Ground state of a quantum graph with three independent loops and ten Dirichlet ends

The wires are AB, AC, BD, CE, DN, EF, EG, FI, GH, HJ, HL, IK, JL, JM, KM, KN, AO, BO, CO, DO, FO, GO, IO, LO, MO, NO of length 1. On each, the Hamiltonian is −d²/dx². At an end marked O, ψ = 0. At the vertices A to N, ψ is continuous and its outgoing slopes add up to zero. Bound the lowest level λ₁.

Bounds are rounded outwards (lower ones down, upper ones up), and the tabulated energies are rounded up. Gaps come from the printed bounds.

The total length is 26, and every point has two routes to O that share no wire, so rearrangement onto an interval gives λ₁ ≥ π²/676 ≥ 0.0146.

The torsion function w solves −w″ = 1. Its vertex values, named after the vertices, obey Σ(own − neighbour's)/ℓ = Σℓ/2, summed over a vertex's wires, of lengths ℓ:

6A − 2B − 2C = 3
−2A + 6B − 2D = 3
−2A + 6C − 2E = 3
−2B + 6D − 2N = 3
−2C + 6E − 2F − 2G = 3
−2E + 6F − 2I = 3
−2E + 6G − 2H = 3
−2G + 6H − 2J − 2L = 3
−2F + 6I − 2K = 3
−2H + 6J − 2L − 2M = 3
−2I + 6K − 2M − 2N = 3
−2H − 2J + 6L = 3
−2J − 2K + 6M = 3
−2D − 2K + 6N = 3

So (A, B, C, D, E, F, G, H, I, J, K, L, M, N) = (51, 49, 59, 51, 81, 63, 76, 102, 63, 102, 81, 83, 76, 59)/30.

wire | ℓ | w, with x from the first end | maximum | ∫w | ∫w²
AB | 1 | 17/10 + 13x/30 − x²/2 | 1.794 at x = 13/30 | 7/4 | 3.06
AC | 1 | 17/10 + 23x/30 − x²/2 | 1.994 at x = 23/30 | 23/12 | 3.68
BD | 1 | 49/30 + 17x/30 − x²/2 | 1.794 at x = 17/30 | 7/4 | 3.06
CE | 1 | 59/30 + 37x/30 − x²/2 | 27/10 at E | 29/12 | 5.89
DN | 1 | 17/10 + 23x/30 − x²/2 | 1.994 at x = 23/30 | 23/12 | 3.68
EF | 1 | 27/10 − x/10 − x²/2 | 27/10 at E | 2.483 | 6.20
EG | 1 | 27/10 + x/3 − x²/2 | 124/45 at x = 1/3 | 27/10 | 7.29
FI | 1 | 21/10 + x/2 − x²/2 | 89/40 at x = 1/2 | 2.183 | 4.77
GH | 1 | 38/15 + 41x/30 − x²/2 | 17/5 at H | 61/20 | 9.37
HJ | 1 | 17/5 + x/2 − x²/2 | 141/40 at x = 1/2 | 3.483 | 12.14
HL | 1 | 17/5 − 2x/15 − x²/2 | 17/5 at H | 19/6 | 10.06
IK | 1 | 21/10 + 11x/10 − x²/2 | 27/10 at K | 2.483 | 6.20
JL | 1 | 17/5 − 2x/15 − x²/2 | 17/5 at J | 19/6 | 10.06
JM | 1 | 17/5 − 11x/30 − x²/2 | 17/5 at J | 61/20 | 9.37
KM | 1 | 27/10 + x/3 − x²/2 | 124/45 at x = 1/3 | 27/10 | 7.29
KN | 1 | 27/10 − 7x/30 − x²/2 | 27/10 at K | 29/12 | 5.89
AO | 1 | 17/10 − 6x/5 − x²/2 | 17/10 at A | 14/15 | 1.11
BO | 1 | 49/30 − 17x/15 − x²/2 | 49/30 at B | 9/10 | 1.03
CO | 1 | 59/30 − 22x/15 − x²/2 | 59/30 at C | 16/15 | 1.46
DO | 1 | 17/10 − 6x/5 − x²/2 | 17/10 at D | 14/15 | 1.11
FO | 1 | 21/10 − 8x/5 − x²/2 | 21/10 at F | 17/15 | 1.65
GO | 1 | 38/15 − 61x/30 − x²/2 | 38/15 at G | 27/20 | 2.36
IO | 1 | 21/10 − 8x/5 − x²/2 | 21/10 at I | 17/15 | 1.65
LO | 1 | 83/30 − 34x/15 − x²/2 | 83/30 at L | 22/15 | 2.79
MO | 1 | 38/15 − 61x/30 − x²/2 | 38/15 at M | 27/20 | 2.36
NO | 1 | 59/30 − 22x/15 − x²/2 | 59/30 at N | 16/15 | 1.46

For a positive function, the least value of −w″/w is a lower bound (Barta), so λ₁ ≥ 1/max w ≥ 0.2836. As a trial state, w gives λ₁ ≤ ∫w/∫w² ≈ 51.97/125.0, at most 0.4158.

Grounding one more vertex (ψ = 0 there) gives a lowest level of at most λ₂. The new torsion function peaks at 3.462 for A, 3.485 for B, 3.362 for C, 3.462 for D, 3.058 for E, 3.301 for F, 2.601 for G, 2.311 for H, 3.301 for I, 2.311 for J, 3.058 for K, 2.379 for L, 2.601 for M and 3.362 for N. With H grounded it has A = 1904/1189, B = 11251/7134, C = 6160/3567, D = 1938/1189, E = 4945/2378, F = 2162/1189, G = 4256/3567, I = 2230/1189, J = 1666/1189, K = 5489/2378, L = 6899/7134, M = 6194/3567, N = 6466/3567 and peaks on IK, so Barta gives λ₂ ≥ 0.432.

With more digits, the energy of w is 51.967/125.01 ≈ 0.4157, and its variance is 26/125.01 − 0.4157² ≈ 0.0352. Temple's bound is 0.4157 − 0.0352/(0.432 − 0.4157), which leaves nothing. Each further step solves −v″ = w and replaces w by v. The table gives its energy and variance, and Temple's bound both with λ₂ ≥ 0.432 and with λ₂ ≥ 0.707, which an exact count of levels proves.

step | upper | variance | lower, with 0.432 | with 0.707 | smaller gap/upper | time so far
1 | 0.4158 | 0.0352 | no bound | 0.2949 | 29% | 1 ms
2 | 0.39328 | 0.00288 | 0.3188 | 0.3840 | 2.4% | 3 ms
3 | 0.38719 | 0.00083 | 0.3686 | 0.3845 | 0.69% | 7 ms
4 | 0.385392 | 0.0002426 | 0.38018 | 0.38463 | 0.20% | 10 ms

With the bound on λ₂ at 1.83 times the last energy, this converges slowly. On a wire of length ℓ, a solution of energy k² is fixed by its end values, which allows an exact count. The number of levels below k² is Σ⌊kℓ/π⌋ plus the number of negative Gaussian pivots of the vertex matrix with diagonal Σ cot kℓ and off-diagonals −1/sin kℓ.

Here every kℓ is below π, so only the pivots count.

k | pivots, A to N | count
0.6201 | 4.20, 3.50, 3.35, 3.32, 3.31, 3.31, 3.06, 3.23, 3.21, 3.28, 3.28, 1.15, 0.497, 0.016 | 0
0.6202 | 4.20, 3.50, 3.35, 3.32, 3.31, 3.31, 3.06, 3.23, 3.21, 3.28, 3.28, 1.14, 0.494, −0.00040 | 1

The count alone gives 0.38452 ≤ λ₁ ≤ 0.38465. The iteration's best lower bound is sharper, so in all 0.38463 ≤ λ₁ ≤ 0.38465.